Free energy of the three-level solid-on-solid model on the simple cubic lattice

The infinite simple cubic lattice has a site at each integer (x,y,z). Bonds join sites that differ by (1,0,0), (0,1,0) or (0,0,1). Each site has a height h = 0 to 2, with steps gᵢⱼ = |hᵢ − hⱼ|, and eᵢ is 1 at either wall (h = 0 or 2) and 0 between them. The Boltzmann weight has a factor (7/8)^gᵢⱼ for each bond and (3/2)^eᵢ for each site. Z sums these weights on a box of N sites with free boundaries. Bound p = lim (ln Z)/N, which is −βf per site.

Bounds are rounded outwards (lower ones down, upper ones up), and the gaps between them come from the printed numbers.

Give the states 0, 1, 2 independent probabilities (5/14, 2/7, 5/14) on every site. By Gibbs–Bogoliubov, p is at least any state's entropy plus its mean log weight, here 1.0934 + (135/49) ln(7/8) + (5/7) ln(3/2), so p ≥ 1.0151.

Order the sites by z, then y, then x, and write the weight as a product of one factor W per site, which depends on that site and on a few earlier ones, its shield. Summing over the last site turns its W into a number R(shield), and so on backwards, so each site multiplies Z by between min R and max R. Moving a positive factor from some sites in one W to their translates in another leaves p unchanged, and can make R more even. Site 0 is the origin, and its shield is the first k of 1, 2, … = (−1,0,0), (0,−1,0), (0,0,−1), (1,−1,0), (0,1,−1), (1,0,−1), (1,1,−1), (2,−1,0), (0,2,−1). Shield states are listed up to reflecting the heights.

With nothing moved, only the sites that interact with site 0 matter.
W = (7/8)^(g₀₁ + g₀₂ + g₀₃) · (3/2)^e₀, so R(000) = 1.500 + 0.670 + 0.673 = 2.843, R(001) = R(010) = R(100) = 1.31250 + 0.76563 + 0.76936 ≈ 2.847, R(002) = R(020) = R(022) = 1.1484 + 0.6699 + 0.8793 ≈ 2.698, R(011) = R(101) = R(110) = 1.1484 + 0.8750 + 0.8793 ≈ 2.903, R(012) = R(021) = R(102) = 2×1.0049 + 0.7656 ≈ 2.775, R(111) = 2×1.005 + 1 = 3.010.
Hence, rounding outwards, 2.697 ≤ e^p ≤ 3.010, and 0.992 ≤ p ≤ 1.102.

At k = 3, move factors from 2 to 0 and 3 to 0.
W = (7/8)^(g₀₁ + g₀₂ + g₀₃) · (3/2)^e₀ · (30/31)^(2e₀ − e₂ − e₃), so R(000) = 2.889, R(001) = R(010) = 2.806, R(002) = R(020) = R(022) = 2.743, R(011) = 2.774, R(012) = R(021) = 2×0.9725 + 0.7911 ≈ 2.736, R(100) = 1.3125 + 0.8175 + 0.7694 ≈ 2.899, R(101) = R(110) = 2.866, R(102) = 2.827, R(111) = 2.882.
Hence, rounding outwards, 2.736 ≤ e^p ≤ 2.900, and 1.006 ≤ p ≤ 1.065.

At k = 5, move factors from 1 to 0; 2 to 0; 3 to 0; 1,2 to 0,4 and 2,3 to 0,5.
W = (7/8)^(g₀₁ + g₀₂ + g₀₃) · (3/2)^e₀ · (31/32)^(2e₀ − e₁ − e₃) · (32/33)^(e₀ − e₂) · (75/76)^(g₀₄ + g₀₅ − g₁₂ − g₂₃). The 122 sums run from R(11102) = 2×0.8906 + 0.9739 ≈ 2.755 to R(02011) = 1.179 + 0.776 + 0.903 = 2.858.
Hence, rounding outwards, 2.755 ≤ e^p ≤ 2.859, and 1.013 ≤ p ≤ 1.051.

Next, arbitrary moved factors are optimized for each side separately, the lower one by a local search. The upper bound is then the Markov entropy decomposition, which replaces the entropy per site by that of a site given its shield. Gaps are relative to Δ = p − 1.0128, the gain over uniformly random states, which is 0.0177 at the midpoint of the best bounds.
k | shield states | p ≥ | p ≤ | gap/Δ | time
3 | 14 | 1.016 | 1.061 | 254% | 0.08 s
4 | 41 | 1.017 | 1.046 | 164% | 0.1 s
5 | 122 | 1.021 | 1.043 | 124% | 0.2 s
6 | 365 | 1.0276 | 1.0337 | 34% | 0.3 s
7 | 1,094 | 1.0278 | 1.0334 | 32% | 1 s
8 | 3,281 | 1.0279 | 1.0334 | 31% | 3 s
9 | 9,842 | 1.0285 | 1.0324 | 22% | 14 s

Adding (1,0,−1) at k = 6 divides the gap by 3.6. The Bethe approximation, 1.0300, is not excluded by the bounds. At k = 6, the upper bound is 1.102 with nothing moved, 1.0602 with one-site factors, 1.0338 with pairs and 1.0337 with triples, as with all factors.

The local distribution that attains the k = 9 upper bound has, uncertified, ⟨gᵢⱼ⟩ = 0.823 and ⟨eᵢ⟩ = 0.713, against 0.918 and 0.714 in the product state. With the weight (3/2)^(eᵢ) changed to w^(eᵢ), the bounds on p are these.
w | product state ≥ | k = 6 ≥ | k = 6 ≤
8/7 | 0.833 | 0.8446 | 0.8491
5/4 | 0.891 | 0.9027 | 0.9077
4/3 | 0.934 | 0.9459 | 0.9513
3/2 | 1.015 | 1.0276 | 1.0337
5/3 | 1.090 | 1.1037 | 1.1103
2 | 1.227 | 1.2412 | 1.2489
3 | 1.554 | 1.5702 | 1.5800